Bounds on the magnetization curve of the spin-1/2 Heisenberg antiferromagnet on a modulated diamond lattice, J = (1, 1/3, 2/3, 1/2)

Spins 1/2 sit on an infinite diamond lattice with a periodic pattern of couplings. Its 3D cell has four sites (A1 to A4), and A4(0,0,−1) is A4 shifted by (0,0,−1) cells. Each cell's eight bonds form four symmetry classes:
class 1, J₁ = 1: A1–A2, A3–A4 (making dimers)
class 2, J₂ = 1/3: A1–A3, A2–A4(0,0,−1) (making dimers)
class 3, J₃ = 2/3: A1–A2(0,−1,0), A3–A4(0,−1,0) (making dimers)
class 4, J₄ = 1/2: A1–A2(−1,0,0), A3–A4(1,−1,0) (making dimers)
H = Σ J Sᵢ·Sⱼ − h Σ Sᶻᵢ counts each bond once, with ħ = 1. Bound the ground-state energy per site e at every h ≥ 0, and the field h* at which all spins become polarized.

Decimal bounds and ranges are rounded outwards (lower ends down, upper ends up). Gaps come from the rounded bounds.

Let c₁, c₂, c₃, c₄ be the mean of ⟨S·S⟩ over each class, and m that of ⟨Sᶻ⟩. Then e = (1/2)c₁ + (1/6)c₂ + (1/3)c₃ + (1/4)c₄ − hm. A piece with total spin T has Tᶻ ≤ T, so any rising line under its levels, plotted against T, is an operator inequality in Tᶻ. Averaged over the piece's symmetry copies, it holds for these means in any state. S₁, S₂, … are a piece's spins as listed, and a sum of spins shares its letter with its quantum number.

The bond A1–A2 has levels −3/4, 1/4 at T = 0, 1, so c₁ ≥ max[−3/4, 2m − 3/4].
The bond A1–A3 likewise gives c₂ ≥ max[−3/4, 2m − 3/4].
The bond A1–A2(0,−1,0) likewise gives c₃ ≥ max[−3/4, 2m − 3/4].
The bond A1–A2(−1,0,0) likewise gives c₄ ≥ max[−3/4, 2m − 3/4].
(a) On the four-arm star {A1, A2, A3, A2(−1,0,0), A2(0,−1,0)}, K = S₂+S₃+S₄+S₅ and T = S₁+K give S₁·K = (1/2)T(T+1) − (1/2)K(K+1) − 3/8. Its lowest level for each T is −1, −3/2, 1 at T = 1/2, 3/2, 5/2, and Tᶻ averages to 5m. So
  c₁ + c₂ + c₃ + c₄ ≥ max[−3/2, (25/2)m − 21/4].
(b) On the three-arm star {A1, A2, A2(−1,0,0), A2(0,−1,0)}, K = S₂+S₃+S₄ and T = S₁+K give S₁·K = (1/2)T(T+1) − (1/2)K(K+1) − 3/8. Its lowest level for each T is −3/4, −5/4, 3/4 at T = 0, 1, 2, and Tᶻ averages to 4m. So
  c₁ + c₃ + c₄ ≥ max[−5/4, 8m − 13/4].
(c) On the two-arm star {A1, A2, A2(0,−1,0)}, K = S₂+S₃ and T = S₁+K give S₁·K = (1/2)T(T+1) − (1/2)K(K+1) − 3/8. Its lowest level for each T is −1, 1/2 at T = 1/2, 3/2, and Tᶻ averages to 3m. So
  c₁ + c₃ ≥ max[−1, (9/2)m − 7/4].

Minimizing e under these, with c₁ ≤ 1/4, c₂ ≤ 1/4, c₃ ≤ 1/4, c₄ ≤ 1/4 and |m| ≤ 1/2, gives a broken line:
h | optimal c₁, c₂, c₃, c₄ | optimal m | e ≥
0 to 1/3 | −3/4, −1/4, −1/4, −1/4 | 0 | −9/16
1/3 to 2/3 | −1/2, −1/4, −1/2, −1/4 | 1/8 | −25/48 − (1/8)h
2/3 to 7/6 | −5/12, −1/4, −5/12, −5/12 | 1/6 | −71/144 − (1/6)h
7/6 to 5/2 | −3/8, −3/8, −3/8, −3/8 | 3/16 | −15/32 − (3/16)h
above 5/2 | 1/4, 1/4, 1/4, 1/4 | 1/2 | 5/16 − (1/2)h
As e is concave in h, and its slope is at least −1/2, only the corners need proof, each by a positive combination of the inequalities:
  h = 0: e = (1/6)c₁ + (1/6)(c₁ + c₂ + c₃ + c₄) + (1/12)(c₁ + c₃ + c₄) + (1/12)(c₁ + c₃) ≥ −1/8 − 1/4 − 5/48 − 1/12 = −9/16
  h = 1/3: e = (1/6)(c₁ − 2m) + (1/6)(c₁ + c₂ + c₃ + c₄) + (1/12)(c₁ + c₃ + c₄) + (1/12)(c₁ + c₃) ≥ −1/8 − 1/4 − 5/48 − 1/12 = −9/16
  h = 2/3: e = (1/4)(c₁ − 2m) + (1/12)(c₃ − 2m) + (1/6)(c₁ + c₂ + c₃ + c₄) + (1/12)(c₁ + c₃ + c₄) ≥ −3/16 − 1/16 − 1/4 − 5/48 = −29/48
  h = 7/6: e = (1/3)(c₁ − 2m) + (1/6)(c₃ − 2m) + (1/12)(c₄ − 2m) + (1/6)(c₁ + c₂ + c₃ + c₄) ≥ −1/4 − 1/8 − 1/16 − 1/4 = −11/16
  h = 5/2: e = (1/2)(c₁ − 2m) + (1/6)(c₂ − 2m) + (1/3)(c₃ − 2m) + (1/4)(c₄ − 2m) ≥ −3/8 − 1/8 − 1/4 − 3/16 = −15/16

Trial states give upper bounds. In the cone state the spins have azimuth 0° at A1, 180° at A2, 180° at A3, 0° at A4 in every cell, and one polar angle θ. So e ≤ −(5/16) sin²θ + (5/16) cos²θ − (1/2)h cos θ, which is least at cos θ = (2/5)h, up to 1.
State 1 has each class-1 bond at its lowest level with T = Tᶻ = 0: c₁ = −3/4, c₂ = 0, c₃ = 0, c₄ = 0 and m = 0, so e ≤ −3/8.
State 2 has all spins up: c₁ = 1/4, c₂ = 1/4, c₃ = 1/4, c₄ = 1/4 and m = 1/2, so e ≤ 5/16 − (1/2)h.

The pieces are added one at a time below. Gaps are relative to 0.375, the size of the trial energy at h = 0. The last column is what the inequalities allow once e is at most the trial energy, before that is rounded.
h | e ≥ from bonds | with (a) | with (b) | with (c) | e ≤ | gap | m over its saturated value
0 | −0.938 | −0.646 | −0.605 | −0.563 | −0.375 (state 1) | 50% | ≤ 0.45
0.5 | −0.938 | −0.646 | −0.605 | −0.584 | −0.375 (state 1) | 56% | ≤ 0.57
1 | −0.938 | −0.674 | −0.660 | −0.660 | −0.412 (cone) | 66% | ≤ 0.70
1.5 | −0.938 | −0.750 | −0.750 | −0.750 | −0.537 (cone) | 57% | ≤ 0.80
2 | −0.938 | −0.844 | −0.844 | −0.844 | −0.712 (cone) | 35% | 0.18 to 0.90

Above h = 5/2 the lower bound equals the polarized state's energy, so h* ≤ 5/2 = 2.5. The cone is lower than that state up to h = 5/2. So h* = 5/2 exactly.